Temple's bound for an excited level of H₈⁷⁺ as a piece of the triangular lattice

Nuclei 1–8, each of charge 1, are fixed in the xy plane at (0,1), (0,3), (2,1), (2,3), (3,0), (3,2), (3,4) and (5,2), with x in units of 0.75 and y in units of 0.75√3. An electron in ℝ³, at distances r₁, …, r₈ from them, has H = −½Δ − 1/r₁ − … − 1/r₈ in atomic units. We enclose the lowest level E that transforms like z under C₂v, about the centroid, from a trial function's mean ⟨H⟩ and variance σ².

Bounds are rounded outwards (lower ones down, upper ones up), and gaps come from the printed numbers. Each basis's ⟨H⟩ and Eckart's numerator are rounded up, and ρ and Eckart's denominator down.

The point group C₂v makes the sites within {1,2}, {3,4} and {5,7} equivalent. The distances, which the sums use unrounded, are
site | to 1 | to 2 | to 3 | to 4 | to 5 | to 6 | to 7 | to 8 | others' charge/distance, summed
1 | 0 | 2.60 | 1.5 | 3 | 2.60 | 2.60 | 4.5 | 3.97 | 2.63
3 | 1.5 | 3 | 0 | 2.60 | 1.5 | 1.5 | 3.97 | 2.60 | 3.36
5 | 2.60 | 4.5 | 1.5 | 3.97 | 0 | 2.60 | 5.20 | 3 | 2.44
6 | 2.60 | 2.60 | 1.5 | 1.5 | 2.60 | 0 | 2.60 | 1.5 | 3.54
8 | 3.97 | 3.97 | 2.60 | 2.60 | 3 | 1.5 | 3 | 0 | 2.61

All trial functions below have E's symmetry. If ρ is at most the next level of that symmetry, then ⟨(H−E)(H−ρ)⟩ ≥ 0, so E ≥ ⟨H⟩ − σ²/(ρ − ⟨H⟩) once ⟨H⟩ < ρ. Birman–Schwinger with N Sturmian shells on each of the 8 sites and a bounded tail certifies these floors under the first three such levels:
N | lowest | second | third | time
2 | −4.19 | −4.06 | −4.01 | 20 ms
4 | −2.79 | −2.28 | −2.10 | 20 ms
6 | −2.70 | −2.12 | −1.81 | 50 ms
8 | −2.69 | −2.11 | −1.78 | 0.1 s
12 | −2.69 | −2.10 | −1.77 | 1.7 s
13 | −2.687 | −2.100 | −1.769 | 2.9 s
So take ρ = −2.1.

Now give each site Gaussians with exponents 0.02×2.5ʲ, j = 0–16 for p, 0–7 for d and 2–5 for f, and keep their combinations of that symmetry; the interval integrals take 24 s. Temple uses the Ritz vector, and Lehmann's bound is Temple's maximized over the basis, which grows in j or in angular momentum, whichever gives the smaller σ². The split is the percentage of σ² within 0.08 of a site, from 0.08 to 0.8, and beyond 0.8 (uncertified).
basis | size | ⟨H⟩ | σ² ≤ | split | Temple | Lehmann | its gap/(−E)
p, j≤4 | 25 | −2.6743 | 0.0391 | 1/45/54 | −2.743 | −2.734 | 2.2%
p, j≤6 | 35 | −2.6758 | 0.0218 | 1/15/84 | −2.714 | −2.705 | 1.1%
pd, j≤6 | 91 | −2.68594 | 0.00544 | 4/30/66 | −2.6953 | −2.6937 | 0.29%
pdf, j≤6 | 143 | −2.68667 | 0.00177 | 13/76/11 | −2.6897 | −2.6897 | 0.11%
pdf, j≤8 | 161 | −2.686693 | 0.000296 | 24/21/55 | −2.68720 | −2.68714 | 0.017%
pdf, j≤11 | 176 | −2.686693 | 0.000210 | 3/20/77 | −2.68706 | −2.68695 | 0.0096%
pdf, j≤16 | 201 | −2.686693 | 0.000214 | 4/21/75 | −2.68706 | −2.68694 | 0.0092%
In the last row Temple's bound is 0.000214/0.587 ≈ 0.00036 under ⟨H⟩, and doesn't beat the Sturmian floor −2.687.

Raising the top exponent from 4.9 to 31 divides σ² by 6.0 and lifts Temple's bound by 0.0025, while the unrounded ⟨H⟩ moves by 2×10⁻⁵.

Leaving out some of the 201 functions moves the two unrounded bounds as follows:
left out | ⟨H⟩ rises by | Lehmann falls by
j>8 | 1.4×10⁻⁷ | 0.00019
exponents up to 0.05 | 3.2×10⁻⁶ | 1.6×10⁻⁵
d | 0.00075 | 0.0023
f | 0.00073 | 0.0038
those on {1,2} | 0.00034 | 0.00044
those on {3,4} | 0.0023 | 0.015
those on {5,7} | 0.00010 | 0.0013
those on {6} | 0.0018 | 0.0063
those on {8} | 0.00013 | 0.00046

The second level's floor from N = 2, −4.06, is under E itself and can't serve as ρ. With ρ = −2.28 from N = 4, Temple's last gap would be 0.00053 in place of 0.00036. Lehmann's method with two levels under ρ = −1.77 gives E ≥ −2.68686. Its floor for the second level of this symmetry, with the second Ritz value, puts that level in [−2.09962, −2.09887], which is [0.58707, 0.58799] above E. By Eckart's inequality, at most (⟨H⟩ − E)/(ρ − E) ≤ 0.00017/0.586 ≤ 0.00030 of the last Ritz vector's squared norm lies outside the true state. Altogether −2.68686 ≤ E ≤ −2.686693.